The saturation field of a Heisenberg magnet on an infinite decorated chain of four sites per cell

Site i has spin sᵢ and spin vector Sᵢ (ħ = 1). H is the sum of h over all shifts of the site numbers by multiples of 4. When −BΣᵢ Sᵢᶻ is added, the fully polarized state is a ground state exactly when B ≥ B*. Enclose B* for
  (a) h = S₁·S₂ + S₁·S₃ + S₂·S₄ + S₂·S₅ + S₂·S₆ + S₃·S₄ + S₄·S₇ + S₄·S₈, with spin 2 on sites 1 and 3; 1 on sites 2 and 4
  (b) h = S₁·S₂ + S₁·S₃ + S₂·S₄ + S₂·S₅ + S₂·S₆ + S₃·S₄ + S₄·S₇ + S₄·S₈, with all spins 3/2
  (c) h = S₁·S₂ + S₁·S₃ + S₂·S₄ + S₂·S₅ + S₂·S₆ + S₃·S₄ + S₄·S₇ + S₄·S₈, with all spins 1
  (d) h = S₁·S₂ + 3S₁·S₃ + S₂·S₄ + S₂·S₅ + S₂·S₆ + S₃·S₄ + S₄·S₇ + S₄·S₈, with all spins 1

Bounds are rounded outwards (lower ones down, upper ones up). Percentages come from the rounded numbers as printed.

(a) Put nᵢ = sᵢ − Sᵢᶻ ≥ 0 and let J be the couplings. Counted from the polarized state, the energy is Σ Jnᵢnⱼ + Σ (B − Σⱼ Jsⱼ)nᵢ plus the transverse exchange. With |A|² = A†A, that exchange is the cross part of W/2, where
  W = |S₁⁺ + S₃⁺|² + |S₂⁺ + S₄⁺|² + |S₂⁺ + S₅⁺ + S₆⁺|² + |S₄⁺ + S₇⁺ + S₈⁺|² + translates.
The rest of W is Σ κᵢSᵢ⁻Sᵢ⁺, and Sᵢ⁻Sᵢ⁺ = nᵢ(2sᵢ + 1 − nᵢ) ≤ 2sᵢnᵢ. Both W and Σ Jnᵢnⱼ are nonnegative and can be dropped. So no number of flips lowers the energy once B ≥ Σⱼ Jsⱼ + κᵢsᵢ at every site:
site | Σⱼ Jsⱼ | κᵢ | field
1 | 4 | 1 + 1 = 2 | 8
2 | 7 | 1 + 1 + 1 = 3 | 10
3 | 4 | 1 + 1 = 2 | 8
4 | 7 | 1 + 1 + 1 = 3 | 10
So B* ≤ 10.

One magnon, made by Σ uᵢSᵢ⁻, lowers the energy if B < Σ Jsᵢsⱼ(uᵢ − uⱼ)²/Σ sᵢuᵢ². With u = (0, 1, 0, −1), changing sign from cell to cell,
  B* ≥ [8·1² + 3·2²]/[2·1²] = 10. The bounds meet, so B* = 10.

(b) Now
  W = |S₁⁺ + S₃⁺|² + |S₂⁺ + S₄⁺|² + |S₂⁺ + S₅⁺ + S₆⁺|² + |S₄⁺ + S₇⁺ + S₈⁺|² + translates.
It is enough that B reach these fields:
site | Σⱼ Jsⱼ | κᵢ | field
1 | 9/2 | 1 + 1 = 2 | 15/2
2 | 15/2 | 1 + 1 + 1 = 3 | 12
3 | 9/2 | 1 + 1 = 2 | 15/2
4 | 15/2 | 1 + 1 + 1 = 3 | 12
So B* ≤ 12.

With u = (0, 1, 0, −1), changing sign from cell to cell,
  B* ≥ [9·1² + (27/4)·2²]/[3·1²] = 12. The bounds meet, so B* = 12.

(c) Now
  W = |S₁⁺ + S₃⁺|² + |S₂⁺ + S₄⁺|² + |S₂⁺ + S₅⁺ + S₆⁺|² + |S₄⁺ + S₇⁺ + S₈⁺|² + translates.
It is enough that B reach these fields:
site | Σⱼ Jsⱼ | κᵢ | field
1 | 3 | 1 + 1 = 2 | 5
2 | 5 | 1 + 1 + 1 = 3 | 8
3 | 3 | 1 + 1 = 2 | 5
4 | 5 | 1 + 1 + 1 = 3 | 8
So B* ≤ 8.

With u = (0, 1, 0, −1), changing sign from cell to cell,
  B* ≥ [4·1² + 3·2²]/[2·1²] = 8. The bounds meet, so B* = 8.

(d) Now
  W = 3|S₁⁺ + S₃⁺|² + |S₂⁺ + S₄⁺|² + (1/6)|2S₂⁺ + S₅⁺|² + (1/6)|2S₄⁺ + S₇⁺|² + (1/6)|2S₂⁺ + 2S₅⁺ + 3S₆⁺|² + (1/6)|2S₄⁺ + 2S₇⁺ + 3S₈⁺|² + translates.
It is enough that B reach these fields:
site | Σⱼ Jsⱼ | κᵢ | field
1 | 5 | 3 + 1/6 + 2/3 = 23/6 | 53/6
2 | 5 | 1 + 2/3 + 2/3 + 3/2 = 23/6 | 53/6
3 | 5 | 3 + 1/6 + 2/3 = 23/6 | 53/6
4 | 5 | 1 + 2/3 + 2/3 + 3/2 = 23/6 | 53/6
So B* ≤ 53/6.

With u = (5, −2, −5, 2) in every cell,
  B* ≥ [4·7² + 3·10² + 4²]/[2·5² + 2·2²] = 256/29 ≥ 8.8275.

Hence 8.8275 ≤ B* ≤ 8.8334, a gap of 0.067% of the lower bound.